Two qubits with ZZ coupling, and one mode with transverse coupling

With Pauli matrices X, Y, Z and an untruncated oscillator a, in units of a's quantum,
H = 0.5(Z₁ + Z₂) − 0.5Z₁Z₂ + a†a + 0.8X₁(a + a†).
Bound the ground energy E from below, by sums of squares and by constraints on the ground state's moments.

Bounds are rounded outwards (lower ones down, upper ones up). Gaps and percentages come from the printed numbers, unless stated otherwise.

H is real and commutes with Z₂ and Z₁(−1)^(a†a). A Ritz state with up to 8 quanta gives E ≤ −1.75081768, which is S ≈ 0.251 below the uncoupled level at −1.500. Dropping the square A†A with A = 0.8X₁ + a leaves −0.64 + 0.5(Z₁ + Z₂) − 0.5Z₁Z₂, so E ≥ −2.1400, a gap of 1.6 S.

Any other squares A†A may be dropped too, if what remains acts on the qubits alone. Letting A combine a, a† and qubit operators of the same symmetry gives −1.7859, closing 91% of that gap. Further terms in A, the best pair first, with the runners-up in brackets:
Z₁a and Z₁a†: −1.7556, 99% closed (in their place, the pair with Z₁Z₂a would reach about −1.7556 and that with Z₂a −1.7859).

Pruned and rounded, such a certificate is H = R + Σ Qᵢⱼvᵢ†vⱼ, with Q positive semidefinite and given by its lower triangle:
v = (X₁, iY₁, a, a†, Z₁a, Z₁a†),
Q = [0.6; −0.54, 0.6; 0.28, −0.12, 0.46; 0.12, −0.12, 0, 0.04; −0.12, 0.28, 0.04, 0, 0.46; −0.12, 0.12, 0, −0.04, 0, 0.04].
Expanding reproduces H's terms with oscillators, here up to adjoints:
X₁a: 0.28 + 0.12 + 0.28 + 0.12 = 0.8
a†a: 0.46 + 0.04 + 0.46 + 0.04 = 1
iY₁a: 0.12 − 0.12 + 0.12 − 0.12 = 0
Z₁a†a: 2·0.04 − 2·0.04 = 0
What remains is R = −1.28 − 0.5(Z₁ − Z₂) − 0.5Z₁Z₂, whose lowest eigenvalue gives E ≥ −1.78. This short version closes 93% of the first gap.

Allowing every A that is linear in the oscillator is the same as minimizing ⟨H⟩ over moments of degree 2 with all ⟨A†A⟩ ≥ 0, and gives −1.7556. An eigenstate also has ⟨[H, O]⟩ = 0, which that optimum violates. Of the most violated cases, these four gain most, with shares from unrounded bounds:
[H, X₁Z₂a] = −0.8Z₂ − iY₁a − X₁Z₂a + iY₁Z₂a has the mean −0.025. Imposed alone, it closes 7.1% of what is left.
[H, X₁a] = −0.8 − X₁a + iY₁a − iY₁Z₂a has the mean 0.025. Imposed alone, it closes 7.1% of what is left.
[H, iY₁a] = −0.8Z₁ + X₁a − iY₁a − X₁Z₂a − 1.6(Z₁a² + Z₁a†a) has the mean 0.025. Imposed alone, it closes 1.5% of what is left.
[H, iY₁Z₂a] = −0.8Z₁Z₂ − X₁a + X₁Z₂a − iY₁Z₂a − 1.6(Z₁Z₂a² + Z₁Z₂a†a) has the mean −0.025. Imposed alone, it closes 1.5% of what is left.
A ground state has ⟨O†[H, O]⟩ ≥ 0 as well, since O cannot lower its energy. One case limits the fourth moment:
O = a²: ⟨1.6X₁a†²a + 2a†²a²⟩ ≤ 0.

In the table O runs over the products whose commutator fits the degree, and ⟨Oᵢ†[H, Oⱼ]⟩ is a positive matrix.
constraints | moments | lower bound | gap/S | time
degree 2: squares | 15 | −1.7556 | 0.019 | 10 ms
and [H, O] | 15 | −1.7532 | 0.0095 | 10 ms
and O†[H, O] | 15 | −1.7532 | 0.0095 | 30 ms
degree 4: squares alone | 35 | −1.7556 | 0.019 | 30 ms
and O†[H, O] for O = a² | 35 | −1.750889 | 2.8e-4 | 20 ms
and [H, O] | 35 | −1.750858 | 1.6e-4 | 20 ms
and O†[H, O] | 35 | −1.75081835* | 2.7e-6 | 70 ms
*Proved, but the solver was too inaccurate to tell whether these constraints give more.
Squares of degree 4 alone gain nothing, as their quartic terms cannot cancel. The solver's residuals are bounded with the ground state's ‖aᵏψ‖ ≤ 0.8ᵏ, which follows from taking those powers for O. Maximizing ⟨H⟩ under the last row's constraints gives E ≤ −1.7508173 with no trial state.

With ⟨H⟩ held below the Ritz bound, the sixth row encloses these moments of the equal mixture of ground states:
moment | first row's optimum (uncertified) | proved
⟨Z₁⟩ | −0.813 | [−0.8216, −0.8214]
⟨Z₂⟩ | −1.000 | [−1.0000, −0.9999]
⟨Z₁Z₂⟩ | 0.813 | [0.8214, 0.8216]
⟨X₁a⟩ | −0.392 | [−0.3707, −0.3705]
⟨a²⟩ | 0.313 | [0.2964, 0.2966]
⟨a†a⟩ | 0.184 | [0.1635, 0.1637]